Barta's bound for the XY model on an 18-site fragment of the kagome lattice

For 18 spins 1/2, H = Σ (−SᵢˣSⱼˣ − SᵢʸSⱼʸ) over 27 bonds: the path 5–6–…–9, the path 12–13–…–16, 1–2, 1–3, 2–3, 3–6, 3–7, 4–8, 4–9, 5–10, 6–10, 7–11, 8–11, 10–12, 10–13, 11–14, 11–15, 13–17, 14–17, 15–18, 16–18. Bound the lowest energy E with total Sᶻ = 0, and the step from E to the lowest energy with Sᶻ = 1.

Bounds are rounded outwards (lower ones down, upper ones up) unless marked “about”, and the stars' minima are rounded down. Errors and the step's range come from the printed bounds.

Every exchange element is −1/2, though the graph has odd loops, so E ≥ min Hψ/ψ for any ψ > 0 on the 48,620 configurations with 9 spins down. If a counts antiparallel bonds, ψ = 1 has Hψ/ψ = −0.5a. As a is at most 18 and averages 27×2×9×9/(18×17) = 243/17, −9 ≤ E ≤ −7.147.

Take ψ = tᵃ with t = 1.13. Exchanging an antiparallel bond's spins adds −½t^(the change in a) to the diagonal energy. The worst configuration at each a:
a | configurations | down spins of the worst | Hψ/ψ
18 | 6550 | {1,3,4,6,8,10,13,14,16} | −½(15 + 3t⁻²) ≥ −8.675
16 | 13,558 | {1,3,4,6,9,10,13,14,15} | −½(5t² + 11) ≥ −8.693
14 | 14,840 | {1,2,4,5,8,10,11,14,15} | −½(t⁴ + 8t² + 5) ≥ −8.423
12 | 8974 | {1,2,4,10…15} | −½(2t⁴ + 8t² + 2) ≥ −7.739
10 | 3696 | {1,2,4,8,9,10,12,13,16} | −½(4t⁴ + 5t² + 1) ≥ −6.954
8 | 874 | {1,2,3,7,8,11,13,14,17} | −½(5t⁴ + 3t²) ≥ −5.992
6 | 120 | {4…12} | −½(5t⁴ + t²) ≥ −4.715
4 | 8 | {1…9} | −½(3t⁴ + t²) ≥ −3.085
So E ≥ −8.693. Raising t worsens the row a = 16, and lowering it a = 18. Numerically, those values of a hold 37% and 49% of the true state's weight.

For comparison, a star of d bonds with Sᶻ = m has its lowest level at −Δ/4 − ½√((d+1)²/4 + (Δ² − 1)m²) if |m| ≤ (d − 1)/2, where Δ = 0 is the zz coupling. Its polarized states, at Δd/4, lie higher. H is half the sum of the stars of 2 and 4 bonds around every site, with the minima −½√(1.5² − 1×0.5²) and −½√(2.5² − 1×0.5²), so E ≥ ½(−9×0.708 − 9×1.225) = −8.6985.

The eigenvector certifies −7.95237 ≤ E ≤ −7.95236. Barta's and Rayleigh's bounds, each optimized, with parameters counted after symmetry and errors relative to that upper end:
  tᵃ (1 parameter, 0.1 s): −8.680 (9.1%) and −7.761 (2.4%)
  a factor per bond (14 parameters, 0.3 s): −8.355 (5.1%) and −7.891 (0.77%)
  + pairs at distance 2 (29 parameters, 0.9 s): −8.133 (2.3%) and −7.9435 (0.11%)
  + all pairs (50 parameters, 3 s): −8.031 (0.99%) and −7.9513 (0.013%)
Rayleigh's best t is about 1.257, and at its unrounded value Barta's bound is about −10.1.

With 8 spins down, such functions give [−7.963, −7.8648]. So by them alone the step lies between −7.963 + 7.9513 = −0.0117 and −7.8648 + 8.031 = 0.1662, which doesn't even show its sign. That sector's eigenvector certifies [−7.86618, −7.86617], and the two eigenvectors narrow the difference to [0.08618, 0.0862].